The first gap of a non-separable two-dimensional optical lattice, without searching the zone

An atom in the infinite continuum has H = −(∂x² + 0.75∂y²) + V, of period 2π in each coordinate, with

V = −2.5 C₁ − 1.5 C₂ − 2.5 C₃ + 2.5 C₄
C₁ = cos x
C₂ = cos y
C₃ = cos x cos y
C₄ = cos x cos 2y

All quantities are dimensionless, and Eₙ(k) is the nth Bloch level. Bound Δ = min E₂(k) − max E₁(k).

Bounds are rounded outwards (lower ones down, upper ones up). Percentages and bounds on Δ come from the printed numbers.

First compare with separable potentials. For factors in [−1, 1], a product falls short of 1 by at most the sum of their shortfalls, and is at most the mean of their squares. Both bounds are exact at the origin:

−1 + cos x + cos y ≤ C₃ ≤ 1/2 + (1/4) cos 2x + (1/4) cos 2y
−1 + cos x + cos 2y ≤ C₄ ≤ 1/2 + (1/4) cos 2x + (1/4) cos 4y
V ≥ V₋ = −3.75 − 0.625 cos 2x − 1.5 cos y + 1.875 cos 2y
V ≤ V₊ = 3.75 − 5 cos x + 0.625 cos 2x − 4 cos y + 0.625 cos 4y

Their bands are sums of one-dimensional bands, whose edges are periodic or antiperiodic levels. Leaving out the constants:

axis | V₋: band 1 starts above | V₋: band 2 starts above | V₊: band 1 ends below
x | −0.049 | 0.186 | −3.188
y | −0.784 | −0.471 | −2.795

So E₁ ≤ 3.75 − 3.188 − 2.795 = −2.233 and, exciting along x, E₂ ≥ −3.75 + 0.186 − 0.784 = −4.348. These bounds overlap, so they don't decide whether there is a gap.

Next put walls at x, y = ±π. Every Bloch state is allowed by free (Neumann) walls, and every state within hard (Dirichlet) walls obeys any Bloch condition. So at all k, E₂ is at least the second free level N₂, and E₁ at most the first hard level D₁. The box's states separate by parity. Term by term V ≥ −(2.5×1 + 1.5×1 + 2.5×1 + 2.5×1) = −9, and subdividing the cell proves V ≥ v = −5.81.

The factor cosⁿ(x/2) vanishes on the walls, and has ⟨−∂x²⟩ = n²/(8n − 4) and ⟨cos hx⟩ = n!²/[(n − h)!(n + h)!]. The product with n = 5 and 2 has kinetic energy 25/36 + 1/4, and ⟨C₁⟩ = 5/6, ⟨C₂⟩ = 2/3, ⟨C₃⟩ = 5/9 and ⟨C₄⟩ = 5/36. So D₁ ≤ −3.180.

N₂ is the least of the second all-even free level and the other parities' lowest ones.

In large bases of sines and cosines, Ritz's method and a Schur complement, with V ≥ −5.81 on the omitted functions, give:

walls | first function | its energy | lowest level | second level
free | 1 | 0 | [−3.264, −3.263] | [−0.606, −0.605]
free | sin(y/2) | 0.9375 | [−2.50984, −2.50983] | –
free | sin(x/2) | 1.5 | [−0.783, −0.782] | –
free | sin(x/2) sin(y/2) | 1.8125 | [0.182, 0.183] | –
hard | cos(x/2) cos(y/2) | −2.1875 | [−3.26192, −3.26191] | –

So N₂ ≥ −2.50984, from the sin(y/2) level, D₁ ≤ −3.26191, and Δ ≥ 0.75207. Conversely, E₂ ≤ −2.50983 at k = (0, 1/2) and E₁ ≥ −3.26192 at (1/2, 1/2), so Δ ≤ 0.75209. Reflected in the walls, a box's states are Bloch states, and here the walls lose nothing within the precision. Smaller bases, with at least one function for each level, fall short of that upper bound on Δ as follows.

kinetic energy up to | free functions | N₂ ≥ | D₁ ≤ | Δ ≥ | relative shortfall | time
1 | 7 | −4.88 | −2.18 | −2.70 | 459% | 16 ms
2.5 | 13 | −4.79 | −3.07 | −1.72 | 329% | 60 ms
5 | 24 | −2.98 | −3.14 | 0.16 | 79% | 17 ms
10 | 44 | −2.538 | −3.248 | 0.710 | 5.6% | 21 ms
20 | 82 | −2.50987 | −3.26171 | 0.75184 | 0.033% | 19 ms
40 | 159 | −2.50984 | −3.26191 | 0.75207 | 0.0027% | 20 ms

Moving one pair of walls to 0 and 2π gives N₂ ≥ −3.263 and D₁ ≤ −0.779 for x; N₂ ≥ −3.263 and D₁ ≤ −2.509 for y. Each of these fails to separate the bands.